Certified correlations of a spin-½ Heisenberg strip with one site, two triangles and one square per cell

Each site n ∈ ℤ has a spin Sₙ of length ½ (ħ = 1), and

H = Σₙ [Sₙ·Sₙ₊₁ + Sₙ·Sₙ₊₃ + Sₙ·Sₙ₊₄].

Bound the mean of O = Sₙ·Sₙ₊₂, averaged over n, in every ground state, and then other correlations.

Bounds are rounded outwards (lower ones down, upper ones up). Widths come from the printed bounds.

The spectrum of O runs from −0.75 to 0.25. A matrix-product state of bond dimension χ = 48 has energy at most U = −0.5577 per site. A ground state of H is a trial state for H + tΣₙO, so if that operator's energy is at least L(t), then t⟨O⟩ ≥ L(t) − U.

For t = 2, that operator is the sum of the translates of

K = (1/3) S₁·S₂ + (1/6) S₂·S₃ + (1/6) S₃·S₄ + (1/3) S₄·S₅ + 0.5 S₁·S₄ + 0.5 S₂·S₅ + S₁·S₅ + (5/6) S₁·S₃ + (1/3) S₂·S₄ + (5/6) S₃·S₅.

The sectors of K begin at −(7 + 2√10)/12 ≈ −1.1104 for total spin ½, −0.590 for 3/2 and 1.25 for 5/2. So ⟨O⟩ ≥ (−1.111 + 0.5577)/2 ≥ −0.277.

Averaged over translations, any state's density matrix on S₁…S₉ has equal marginals on its first and last eight spins. Minimizing the energy over all such matrices, at round values of t picked with hindsight from the optimization below, gives:

t | L(t) | ⟨O⟩
−1 | −0.749 | ≤ 0.192
−0.5 | −0.646 | ≤ 0.177
−0.2 | −0.6048 | ≤ 0.236
0.2 | −0.5790 | ≥ −0.107
0.5 | −0.588 | ≥ −0.061
1 | −0.637 | ≥ −0.080

With t optimized for each side, and shown rounded, the interval closes as follows. Each row rests on separate certificates, which are not printed. At infinite t, H drops out, which leaves a bound on O alone, such as an end of its spectrum. Widths are fractions of the operator's spectral range.

cluster | L(0) | best t (lower, upper) | ⟨O⟩ | width | time
S₁…S₅ | −0.75001 | 2.77, −∞ | −0.267 to 0.25 | 52% | 0.04 s
S₁…S₆ | −0.75001 | 3.2, −∞ | −0.264 to 0.25 | 51% | 0.05 s
S₁…S₇ | −0.75001 | 1.7, −1.21 | −0.170 to 0.203 | 37% | 0.08 s
S₁…S₈ | −0.75001 | 1.54, −0.992 | −0.127 to 0.194 | 32% | 0.1 s
S₁…S₉ | −0.588 | 0.50, −0.48 | −0.060 to 0.176 | 24% | 0.6 s

Without any U, S₁…S₉ allows −0.468 to 0.25; with U = −0.24999 (χ = 1), −0.302 to 0.25; with U = −0.454 (χ = 2), −0.180 to 0.25; with U = −0.539 (χ = 4), −0.090 to 0.209; with U = −0.545 (χ = 8), −0.082 to 0.200.

The same method bounds other means. The last two columns, from the density matrix that gives L(0) and from the trial state, are uncertified.

operator | spectral range | proved on S₁…S₉ | width | at L(0) | trial state
Sₙ·Sₙ₊₁ | 1 | −0.393 to 0.124 | 52% | −0.217 | −0.340
Sₙ·Sₙ₊₃ | 1 | −0.423 to 0.111 | 53% | −0.076 | −0.097
Sₙ·Sₙ₊₄ | 1 | −0.467 to 0.043 | 51% | −0.294 | −0.121
Sₙ·Sₙ₊₂ | 1 | −0.060 to 0.176 | 24% | 0.070 | 0.127
Sₙ·Sₙ₊₅ | 1 | −0.097 to 0.25 | 35% | 0.159 | 0.083
Sₙ·Sₙ₊₆ | 1 | −0.376 to 0.186 | 56% | −0.115 | −0.071
Sₙ·Sₙ₊₇ | 1 | −0.097 to 0.25 | 35% | 0.172 | 0.067

The signs of ⟨Sₙ·Sₙ₊₁⟩, ⟨Sₙ·Sₙ₊₃⟩, ⟨Sₙ·Sₙ₊₄⟩, ⟨Sₙ·Sₙ₊₂⟩, ⟨Sₙ·Sₙ₊₅⟩, ⟨Sₙ·Sₙ₊₆⟩ and ⟨Sₙ·Sₙ₊₇⟩ stay open.